A lower bound from overlapping impurity models for a C₁₄H₁₄ dianion with one hexagon in the Hubbard model

The neutral parent is C₁₄H₁₄, with the SMILES C=CC(=C)C=Cc1cccc(C=C)c1. Its 14 carbons, numbered in that order, have one π orbital each, and the 14 bonds are 1–2–3–4, 5–6–…–13, 3–5, 7–14 and 11–14. The Hamiltonian is H = −t Σ hᵢⱼ + U Σ nᵢ↑nᵢ↓, where hᵢⱼ = Σσ (c†ᵢσ cⱼσ + h.c.) hops along a bond. Here t = 1 and U = 1.5, so energies are in units of t.

We bound E₀, the lowest energy of this finite lattice model with 16 π electrons, by writing H as small impurity models plus free electrons.

Bounds are rounded outwards (lower ones down, upper ones up). Gaps and their percentages come from the printed numbers.

The Hückel levels are ±2.240, ±1.939, ±1.549, ±1.218, ±0.837, ±0.671 and ±0.435, so 16 free electrons close a shell below a gap of 0.236. The best determinant found, which breaks spin symmetry with |n↑ − n↓| up to 0.45, gives −9.980 and a matrix-product state of bond dimension 320 gives E₀ ≤ −10.494. The difference, 0.514, serves as the correlation energy.

Let P be the spin-summed density matrix of free electrons at a temperature τ. For τ = 0.3, the best of seven tried for single atoms, the chemical potential is 0.43 and the occupations, each rounded from its full value, are over 1.99 (×3), 1.99, 1.97, 1.95, 1.89, 0.99, 0.61, 0.40, 0.13, 0.05, 0.01 and under 0.01. In P, atom i is tied to just one other orbital, its bath fᵢ ∝ Σ Pᵢⱼcⱼ over j ≠ i. Since 1.5n↑n↓ = 0.75(n − 1)² + 0.75(n − 1), we take from H, for each atom, the two-orbital piece 0.75(nᵢ − 1)² − vΣσ(c†ᵢσfᵢσ + h.c.) + a(nᵢ − 1) + b(Σσ f†ᵢσfᵢσ − 1), with fᵢ normalized. What remains has no interaction, and the lowest energies of all the parts add up to a lower bound, although the fᵢ overlap. A piece's lowest energy is taken over all electron numbers. Below, fᵢ is row i of 100P, rounded and without its smallest entries; v, a and b are tuned; and the slack is the piece's mean in the trial state less its bound.

atom | fᵢ ∝ | v | a | b | energy ≥ | slack
1 | 74c₂ − 15c₄ − 12c₅ − 10c₃ + 7c₆ + 3c₇ − 3c₈ − 3c₁₄ | 0.38 | −0.61 | −0.27 | −0.4994 | 0.028
2 | 74c₁ + 47c₃ − 10c₄ − 10c₆ − 3c₅ | 0.48 | −0.47 | −0.33 | −0.6601 | 0.049
3 | 62c₄ + 50c₅ + 47c₂ − 10c₁ − 8c₆ − 8c₇ + 4c₈ + 4c₁₄ − 3c₁₀ | 0.56 | −0.44 | −0.2 | −0.8188 | 0.048
4 | 62c₃ − 15c₁ − 14c₅ − 12c₆ − 10c₂ + 5c₇ | 0.18 | −0.67 | −0.1 | −0.2113 | 0.056
5 | 64c₆ + 50c₃ − 14c₄ − 12c₁ − 11c₈ − 11c₁₄ − 8c₇ + 5c₁₀ − 3c₂ + 3c₉ | 0.34 | −0.59 | −0.23 | −0.4315 | 0.056
6 | 64c₅ + 50c₇ − 12c₄ − 10c₂ − 10c₁₄ − 9c₈ − 8c₃ − 8c₉ + 8c₁₀ + 7c₁ − 6c₁₁ | 0.36 | −0.56 | −0.25 | −0.4590 | 0.051
7 | 55c₁₄ + 53c₈ + 50c₆ − 19c₁₀ − 8c₃ − 8c₅ − 6c₁₂ + 5c₄ + 3c₁ − 3c₉ + 3c₁₃ | 0.57 | −0.67 | −0.48 | −0.8351 | 0.036
8 | 63c₉ + 53c₇ − 19c₁₁ − 11c₅ − 10c₁₀ − 9c₆ + 7c₁₂ + 5c₁₃ + 4c₃ − 3c₁ − 3c₁₄ | 0.34 | −0.55 | −0.24 | −0.4250 | 0.056
9 | 63c₈ + 63c₁₀ − 21c₁₄ − 8c₆ − 7c₁₂ − 4c₁₁ + 4c₁₃ + 3c₅ − 3c₇ | 0.54 | −0.41 | −0.27 | −0.7726 | 0.035
10 | 63c₉ + 53c₁₁ − 19c₇ − 13c₁₃ − 10c₈ + 8c₆ − 6c₁₂ + 5c₅ − 4c₁₄ − 3c₃ | 0.34 | −0.5 | −0.24 | −0.4170 | 0.055
11 | 55c₁₄ + 53c₁₀ + 48c₁₂ − 19c₈ − 10c₁₃ − 6c₆ − 4c₉ | 0.51 | −0.62 | −0.41 | −0.7217 | 0.058
12 | 74c₁₃ + 48c₁₁ + 7c₈ − 7c₉ − 7c₁₄ − 6c₇ − 6c₁₀ | 0.48 | −0.63 | −0.37 | −0.6711 | 0.062
13 | 74c₁₂ − 13c₁₀ − 13c₁₄ − 10c₁₁ + 5c₈ + 4c₉ + 3c₇ | 0.31 | −0.63 | −0.2 | −0.3922 | 0.066
14 | 55c₇ + 55c₁₁ − 21c₉ − 13c₁₃ − 11c₅ − 10c₆ − 7c₁₂ + 4c₃ − 4c₁₀ − 3c₁ − 3c₈ | 0.39 | −0.61 | −0.28 | −0.5158 | 0.074

The 14 pieces add up to at least −7.8306. H's one-body matrix less theirs has eigenvalues e = −0.498, −0.260, 0.275, 0.432, 0.759, 0.885, 0.888, 0.890, 0.891, 0.903, 1.132, 1.511, 1.798 and 2.225, and the remainder is Σ e(n − 1) over those orbitals, plus (U/2)(16 − 14) = 1.5. With 16 electrons Σ e(n − 1) is at least −5.090, so E₀ ≥ 1.5 − 5.09 − 7.8306 = −11.4206. The 14 pieces' slacks add up to 0.730, which is 79% of the 0.9266 between this and the upper bound. The pieces take so much hopping that the gap at the Fermi level shrinks from 0.236 to almost nothing in the remainder.

With P unrounded, τ sets how far the baths reach. A piece can also be a bond with its baths (orthogonalized to it and each other), any one-body terms and tuned shares of U. Each bound is found and verified in about 0.3 s for atoms and 1.2 s for bonds, and gaps are shares of the correlation energy.

τ | neighbours' share of Σ Pᵢⱼ², i ≠ j | E₀ ≥ from 14 atoms | gap | E₀ ≥ from 14 bonds | gap
0.1 | 87% | −11.706 | 236% | −10.883 | 76%
0.2 | 90% | −11.432 | 182% | −10.863 | 72%
0.3 | 92% | −11.385 | 173% | −10.857 | 71%
0.5 | 96% | −11.432 | 182% | −10.874 | 74%
0.7 | 98% | −11.523 | 200% | −10.894 | 78%
1 | 99% | −11.635 | 222% | −10.932 | 85%
2 | 99.8% | −11.749 | 244% | −10.997 | 98%

Without baths, the bounds and gaps are −13.909 (664%) for atoms, −12.647 (419%) for bonds, −11.626 (220%) for triples and −11.161 (130%) for connected sets of four. At best, −10.857 ≤ E₀ ≤ −10.494. At other U, the best of those temperatures give:

U | best determinant | E₀ ≤ | τ | E₀ ≥ from atoms | gap | τ | E₀ ≥ from bonds | gap
0.5 | −14.577 | −14.638 | 0.1 | −14.898 | 426% | 0.1 | −14.703 | 107%
1 | −12.256 | −12.502 | 0.3 | −13.073 | 232% | 0.1 | −12.698 | 80%
2 | −7.781 | −8.607 | 0.5 | −9.844 | 150% | 0.5 | −9.127 | 63%
4 | −0.144 | −2.032 | 1 | −4.300 | 120% | 1 | −3.051 | 54%
8 | 10.493 | 8.423 | 2 | 4.988 | 166% | 1 | 6.956 | 71%